Anticommutation bounds for the XY model in a field on a ring of 5 with second-neighbour bonds

With Pauli matrices X, Y, Z on 5 sites, H is the sum of
2XᵢXⱼ − YᵢYⱼ on i–j = 1–2, 1–3, 1–4, 1–5, 2–3, 2–4, 2–5, 3–4, 3–5, 4–5
−Zᵢ on every site
Bound its lowest eigenvalue E₀.

Bounds, including those on the stars' eigenvalues, are rounded outwards (lower ones down, upper ones up). Percentages come from the printed bounds.

The 25 terms alone give E₀ ≥ −10×2 − 15×1 = −35. If strings P anticommute in pairs, (Σ cP)² = Σ c². Split H into such groups, and add up their minima:
  2X₁X₂ − Y₂Y₄ − Z₂ ≥ −√6
  −Y₁Y₂ + 2X₂X₅ ≥ −√5
  2X₁X₃ − Y₃Y₄ ≥ −√5
  −Y₁Y₃ + 2X₁X₄ ≥ −√5
  −Y₁Y₄ + 2X₁X₅ − Z₁ ≥ −√6
  −Y₁Y₅ + 2X₃X₅ − Z₅ ≥ −√6
  2X₂X₃ − Y₃Y₅ ≥ −√5
  −Y₂Y₃ + 2X₃X₄ − Z₃ ≥ −√6
  2X₂X₄ − Y₄Y₅ − Z₄ ≥ −√6
  −Y₂Y₅ + 2X₄X₅ ≥ −√5
So E₀ ≥ −5×√6 − 5×√5 ≥ −23.428.

Halving some terms between two groups does better:
  2X₁X₂ − Y₂Y₅ − 0.5Z₂ ≥ −√5.25
  −Y₁Y₂ + 2X₂X₅ − 0.5Z₂ ≥ −√5.25
  2X₁X₃ − Y₂Y₃ − 0.5Z₃ ≥ −√5.25
  −Y₁Y₃ + 2X₁X₅ − 0.5Z₁ ≥ −√5.25
  2X₁X₄ − Y₁Y₅ − 0.5Z₁ ≥ −√5.25
  −Y₁Y₄ + 2X₂X₄ − 0.5Z₄ ≥ −√5.25
  2X₂X₃ − Y₃Y₄ − 0.5Z₃ ≥ −√5.25
  −Y₂Y₄ + 2X₃X₄ − 0.5Z₄ ≥ −√5.25
  2X₃X₅ − Y₄Y₅ − 0.5Z₅ ≥ −√5.25
  −Y₃Y₅ + 2X₄X₅ − 0.5Z₅ ≥ −√5.25
So E₀ ≥ −10×√5.25 ≥ −22.913.

Or split H into stars, each with the field on a site and half of each of its bonds. Their lowest eigenvalues are at least −4.293 for {1…5}, so E₀ ≥ −21.465.

From above, take a stabilizer state with Y₁Y₂ = Y₁Y₃ = Y₁Y₄ = Y₁Y₅ = +1. Then Y₂Y₃ = Y₁Y₂·Y₁Y₃ = +1, Y₂Y₄ = Y₁Y₂·Y₁Y₄ = +1, Y₂Y₅ = Y₁Y₂·Y₁Y₅ = +1, Y₃Y₄ = Y₁Y₃·Y₁Y₄ = +1, Y₃Y₅ = Y₁Y₃·Y₁Y₅ = +1 and Y₄Y₅ = Y₁Y₄·Y₁Y₅ = +1. The other 15 terms average 0, as each anticommutes with one of these (X₁X₂ with Y₁Y₃, X₁X₃ with Y₁Y₂, X₁X₄ with Y₁Y₂, X₁X₅ with Y₁Y₂, X₂X₃ with Y₁Y₂, X₂X₄ with Y₁Y₂, X₂X₅ with Y₁Y₂, X₃X₄ with Y₁Y₃, …). So E₀ ≤ −10×1 = −10.

Diagonalization certifies −13.49646 ≤ E₀ ≤ −13.49645. Relative to that upper bound, the groups are 70% off, the stars 59% and the stabilizer state 26%. A moment bound minimizes ⟨H⟩ requiring only ⟨O†O⟩ ≥ 0, for O in the span of 1 and:
  the 15 single Paulis (4 moments after symmetry): E₀ ≥ −15.689, 16% off
  the 25 terms, knowing only which anticommute (Lovász): E₀ ≥ −22.913, 70% off
  the terms, with their true products (9 moments): E₀ ≥ −14.010, 3.8% off
  + all strings on a site or bond (13 moments): E₀ ≥ −13.586, 0.66% off
  + products of touching terms (14 moments, 0.1 s): E₀ ≥ −13.49646, <0.001% off
  + products of any two terms (18 moments, 0.7 s): E₀ ≥ −13.49646, <0.001% off

Uncertified means of each type of term:
term | Lovász | last relaxation | a ground state
XX | −0.873 | −0.182 | −0.182
YY | 0.436 | 0.755 | 0.755
Z | 0.218 | 0.462 | 0.462